Local energies for hard-core bosons on a graph of five sites and eight bonds

The bonds ⟨ij⟩ are 1–2, 1–3, 2–3, 2–4, 2–5, 3–4, 3–5, 4–5. N bosons, at most one to a site, have H = Σ [V nᵢnⱼ − t(bᵢ†bⱼ + bⱼ†bᵢ)]. Enclose the lowest eigenvalue E₀ for
  (a) N = 3; t = 1; V = 3
  (b) N = 3; t = 3 on 2–3 and 1 elsewhere; V = 8 on 1–2, 1–3 and 6 elsewhere

Bounds are rounded outwards (lower ones down, upper ones up). Percentages come from the rounded numbers as printed.

(a) No off-diagonal element is positive, so by Perron–Frobenius some ground state is nonnegative and has every symmetry. Up to the site permutations (2 3) and (4 5), the amplitudes (with their weights) are ψ₁ on 11100 (1), ψ₂ on 11010 (4), ψ₃ on 10011 (1), ψ₄ on 01110 (2), ψ₅ on 01011 (2). The weight w counts the configurations that share an amplitude. H is symmetric for the squared norm Σ wψ², and ⟨H⟩ = Σ wψ(Hψ)/Σ wψ². On the amplitudes, H acts as
  (Hψ)₁ = 9ψ₁ − 4ψ₂
  (Hψ)₂ = −ψ₁ + 4ψ₂ − ψ₃ − ψ₄
  (Hψ)₃ = −4ψ₂ + 3ψ₃ − 2ψ₅
  (Hψ)₄ = −2ψ₂ + 8ψ₄ − 2ψ₅
  (Hψ)₅ = −ψ₃ − 2ψ₄ + 8ψ₅
The row sums are 5, 1, −3, 4, 5, so E₀ ≥ −3 (Gershgorin).

For any positive ψ, the lowest level is a weighted average of the entry-by-entry ratios Hψ/ψ, as the overlap of ψ with that nonnegative ground state shows. So the least ratio is a lower bound (Barta), while ⟨H⟩ is an upper bound. ψ = (1, 2, 4, 1, 1) gives Hψ = (1, 2, 2, 2, 2), with ratios 1, 1, 0.5, 2, 2. The least gives E₀ ≥ 1/2 = 0.5, and ⟨H⟩ = (1 + 16 + 8 + 4 + 4)/(1 + 16 + 16 + 2 + 2) = 33/37 ≤ 0.8919.

ψ = (5, 9, 20, 4, 4) gives Hψ = (9, 7, 16, 6, 4), with ratios of about 1.8, 0.78, 0.8, 1.5, 1. The least gives E₀ ≥ 7/9 ≥ 0.7777, and ⟨H⟩ = (45 + 252 + 320 + 48 + 32)/(25 + 324 + 400 + 32 + 32) = 697/813 ≤ 0.8574.

ψ = (15, 30, 68, 12, 13) gives Hψ = (15, 25, 58, 10, 12), with ratios of about 1, 0.83, 0.85, 0.83, 0.92. The least gives E₀ ≥ 5/6 ≥ 0.8333, and ⟨H⟩ = (225 + 3000 + 3944 + 240 + 312)/(225 + 3600 + 4624 + 288 + 338) = 7721/9075 ≤ 0.8508.

Hence 0.8333 ≤ E₀ ≤ 0.8508, a gap of 0.81% of the trial energy's depth below the best unsymmetrized configuration (at 3). Numerically (uncertified) E₀ ≈ 0.8507, so the lower bound has over 99% of the slack.

(b) Now
  (Hψ)₁ = 22ψ₁ − 4ψ₂
  (Hψ)₂ = −ψ₁ + 10ψ₂ − ψ₃ − ψ₄
  (Hψ)₃ = −4ψ₂ + 6ψ₃ − 2ψ₅
  (Hψ)₄ = −2ψ₂ + 17ψ₄ − 2ψ₅
  (Hψ)₅ = −ψ₃ − 2ψ₄ + 15ψ₅
The row sums are 18, 7, 0, 13, 12, so E₀ ≥ 0.

ψ = (1, 2, 6, 1, 1) gives Hψ = (14, 12, 26, 11, 7), with ratios of about 14, 6, 4.33, 11, 7. The least gives E₀ ≥ 13/3 ≥ 4.3333, and ⟨H⟩ = (14 + 96 + 156 + 22 + 14)/(1 + 16 + 36 + 2 + 2) = 302/57 ≤ 5.2983.

ψ = (1, 4, 18, 1, 2) gives Hψ = (6, 20, 88, 5, 10), with ratios of about 6, 5, 4.89, 5, 5. The least gives E₀ ≥ 44/9 ≥ 4.8888, and ⟨H⟩ = (6 + 320 + 1584 + 10 + 40)/(1 + 64 + 324 + 2 + 8) = 280/57 ≤ 4.9123.

Hence 4.8888 ≤ E₀ ≤ 4.9123, a gap of 2.2% of the trial energy's depth below the best unsymmetrized configuration (at 6). Numerically E₀ ≈ 4.9117, so the lower bound has 97% of the slack.